Free energy of the Ising model with couplings of both signs on the square-kagome lattice with two types of bond

The infinite square-kagome lattice has sites A to F in each cell (x,y). With a bare letter meaning cell 0, the bonds of type 1 are the translates of A–C, A–F(0,−1), B–C(1,0), B–F(0,−1), C–D, C–E(−1,0), D–F and E–F; those of type 2 are the translates of A–B, A–D, B–E and D–E. Each site has a spin + or −, and δᵢⱼ is 1 for equal spins and 0 otherwise. The Boltzmann weight has a factor (4/3)^δᵢⱼ for each bond of type 1 and (3/5)^δᵢⱼ for each bond of type 2. Up to a shift of the energy's zero, that is H = −ΣJσᵢσⱼ with βJ₁ = 0.144 and βJ₂ = −0.255. Z sums these weights on a box of N sites with free boundaries. Bound p = lim (ln Z)/N, which is −βf per site.

Bounds are rounded outwards (lower ones down, upper ones up). Gaps and percentages come from the printed numbers.

The best product state found is uniform. By Gibbs–Bogoliubov, p is at least any state's entropy plus its mean log weight, here ln 2 + (2/3) ln(4/3) + (1/3) ln(3/5), so p ≥ 0.7146.

Order the sites by y, then x, then letter, and write the weight as a product of one factor W per site, which depends on that site and on a few earlier ones, its shield. Summing over the last site turns its W into a number R(shield), and so on backwards, so each site multiplies Z by between min R and max R. Moving a positive factor from some sites in one W to their translates in another leaves p unchanged, and can make R more even. Each site is numbered 0, and its shield 1, 2, … is the first k of its list, but always includes those before the semicolon, with which it interacts.
A: F(0,−1); B(−1,0), E(−1,0), F(1,−1), F(−1,0), F(2,−1), F(−2,0)
B: A, F(0,−1); F(1,−1), B(−1,0), E(−1,0), F(2,−1), F(−1,0)
C: A, E(−1,0), B(−1,0); B, F(1,−1), F(−1,0), F(2,−1)
D: C, A; B, F(1,−1), F(−1,0), F(2,−1), F(−2,0)
E: D, B; F(1,−1), F(−1,0), F(2,−1), F(−2,0), F(3,−1)
F: E, D; F(−1,0), F(1,−1), F(−2,0), B, F(2,−1)
Shield states are listed up to reversing all spins.

With nothing moved, only the sites that interact with site 0 matter.
A: W = (4/3)^δ₀₁, and R = 4/3 + 1 = 7/3 always.
B: W = (4/3)^δ₀₂ · (3/5)^δ₀₁, so R(++) = 4/5 + 1 = 9/5, R(+−) = 3/5 + 4/3 = 29/15.
C: W = (4/3)^(δ₀₁ + δ₀₂ + δ₀₃), so R(+++) = 64/27 + 1 = 91/27, R(++−) = R(+−+) = R(+−−) = 16/9 + 4/3 = 28/9.
D: W = (4/3)^δ₀₁ · (3/5)^δ₀₂, so R(++) = 4/5 + 1 = 9/5, R(+−) = 4/3 + 3/5 = 29/15.
E: W = (3/5)^(δ₀₁ + δ₀₂), so R(++) = 9/25 + 1 = 34/25, R(+−) = 2×3/5 = 6/5.
F: W = (4/3)^(δ₀₁ + δ₀₂), so R(++) = 16/9 + 1 = 25/9, R(+−) = 2×4/3 = 8/3.
Hence 7/3 × 9/5 × 28/9 × 9/5 × 6/5 × 8/3 ≤ e^(6p) ≤ 7/3 × 29/15 × 91/27 × 29/15 × 34/25 × 25/9, and 0.720 ≤ p ≤ 0.785.

At k = 1, move factors from 1,2 of B to 0,1 of A; 2,3 of C to 0,2 of E; 1,2 of D to 0,1 of C and 1,2 of F to 0,1 of E.
A: W = (4/3)^δ₀₁ · (13/14)^δ₀₁, and R = 26/21 + 1 = 47/21 always.
B: W = (4/3)^δ₀₂ · (3/5)^δ₀₁ · (14/13)^δ₁₂, so R(++) = 56/65 + 14/13 = 126/65, R(+−) = 3/5 + 4/3 = 29/15.
C: W = (4/3)^(δ₀₁ + δ₀₂ + δ₀₃) · (13/14)^(δ₀₁ + δ₂₃), so R(+++) = 2.0438 + 0.9286 ≈ 2.972, R(++−) = R(+−+) = 1.651 + 1.333 = 2.984, R(+−−) = 1.14966 + 1.65079 ≈ 2.800.
D: W = (4/3)^δ₀₁ · (3/5)^δ₀₂ · (14/13)^δ₁₂, so R(++) = 56/65 + 14/13 = 126/65, R(+−) = 4/3 + 3/5 = 29/15.
E: W = (3/5)^(δ₀₁ + δ₀₂) · (14/13)^δ₀₂ · (22/21)^δ₀₁, so R(++) = 132/325 + 1 = 457/325, R(+−) = 22/35 + 42/65 = 116/91.
F: W = (4/3)^(δ₀₁ + δ₀₂) · (21/22)^δ₁₂, so R(++) = 56/33 + 21/22 = 175/66, R(+−) = 2×4/3 = 8/3.
Hence, rounding outwards, 47/21 × 29/15 × 2.800 × 29/15 × 116/91 × 175/66 ≤ e^(6p) ≤ 47/21 × 126/65 × 2.985 × 126/65 × 457/325 × 8/3, and 0.728 ≤ p ≤ 0.758.

At k = 3, move factors from 1,2 of B to 0,1 of A; 1,2 of C to 0,3 of A; 1,3 of C to 0,2 of A; 2,3 of C to 0,2 of E; 2,3 of D to 1,0 of B; 1,2 of D to 0,1 of C; 1,2 of E to 0,3 of D and 1,2 of F to 0,1 of E.
A: W = (4/3)^δ₀₁ · (51/55)^δ₀₁ · (34/33)^(δ₀₂ + δ₀₃), so R(+++) = 1.3124 + 1 = 2.3124, R(++−) = R(+−+) = 1.2738 + 1.0303 = 2.3041, R(+−−) = 1.2364 + 1.0615 = 2.2979.
B: W = (4/3)^δ₀₂ · (3/5)^δ₀₁ · (55/51)^δ₁₂ · (38/39)^δ₀₁, so R(+++) = R(++−) = 0.84062 + 1.07843 ≈ 1.9191, R(+−+) = R(+−−) = 0.5846 + 1.3333 = 1.9179.
C: W = (4/3)^(δ₀₁ + δ₀₂ + δ₀₃) · (33/34)^(δ₁₂ + δ₁₃) · (24/25)^δ₂₃ · (27/29)^δ₀₁, so R(+++) = 1.9958 + 0.9044 = 2.9002, R(++−) = R(+−+) = 1.6065 + 1.2941 = 2.9006, R(+−−) = 1.1917 + 1.7067 = 2.8984.
D: W = (4/3)^δ₀₁ · (3/5)^δ₀₂ · (39/38)^δ₂₃ · (29/27)^δ₁₂ · (59/53)^δ₀₃, so R(+++) = 0.9817 + 1.1023 = 2.0840, R(++−) = 0.85926 + 1.19567 ≈ 2.0549, R(+−+) = 1.4843 + 0.6000 = 2.0843, R(+−−) = 1.3684 + 0.6855 = 2.0539.
E: W = (3/5)^(δ₀₁ + δ₀₂) · (25/24)^(δ₀₁ + δ₀₂) · (53/59)^δ₁₂, so R(+++) = R(++−) = 0.3509 + 0.8983 = 1.2492, R(+−+) = R(+−−) = 2×0.6250 = 1.2500.
F: W = (4/3)^(δ₀₁ + δ₀₂) · (24/25)^δ₁₂, and R = 128/75 + 24/25 = 8/3 always.
Hence, rounding outwards, 2.2978 × 1.9179 × 2.8983 × 2.0539 × 1.2492 × 8/3 ≤ e^(6p) ≤ 2.3125 × 1.9191 × 2.9007 × 2.0843 × 1.2500 × 8/3, and 0.7450 ≤ p ≤ 0.7490.

Next, arbitrary moved factors are optimized for each side separately, the lower one by a local search. The upper bound is then the Markov entropy decomposition, which replaces the entropy per site by that of a site given its shield. Gaps are relative to Δ = p − 0.7147, the gain over uniformly random states, which is 0.0323 at the midpoint of the best bounds.
k | shield states | p ≥ | p ≤ | gap/Δ | time
1 | 13 | 0.734 | 0.757 | 71% | 0.07 s
2 | 14 | 0.734 | 0.757 | 71% | 0.07 s
3 | 24 | 0.7458 | 0.7479 | 6.5% | 0.08 s
4 | 48 | 0.74684 | 0.74712 | 0.87% | 0.09 s
5 | 96 | 0.7469792 | 0.7469828 | 0.011% | 0.1 s
6 | 192 | 0.7469804 | 0.7469816 | 0.0037% | 0.1 s
7 | 384 | 0.746980983 | 0.746981003 | 6.2×10⁻⁵% | 0.2 s

The Bethe approximation, 0.7499, lies 9.0% of Δ above the best upper bound. At k = 7, the upper bound is 0.785 with nothing moved, no better with one-site factors, 0.74698395 with pairs, no better with triples and 0.746981003 with four-site factors, as with all factors.

The local distribution that attains the k = 7 upper bound has, uncertified, ⟨δᵢⱼ⟩ = 0.553 on type 1 and ⟨δᵢⱼ⟩ = 0.379 on type 2, against 0.500 and 0.500 in the product state. With the weight (3/5)^(δᵢⱼ) changed to w^(δᵢⱼ), w = 100/167 gives p ≤ 0.746476782 and w = 1503/2500 gives p ≤ 0.747485945. As p is convex in ln w, with slope (2/3)⟨δᵢⱼ⟩ on type 2, chords to p ≥ 0.746980983 prove 0.37852 ≤ ⟨δᵢⱼ⟩ ≤ 0.37911, averaged over bonds of type 2.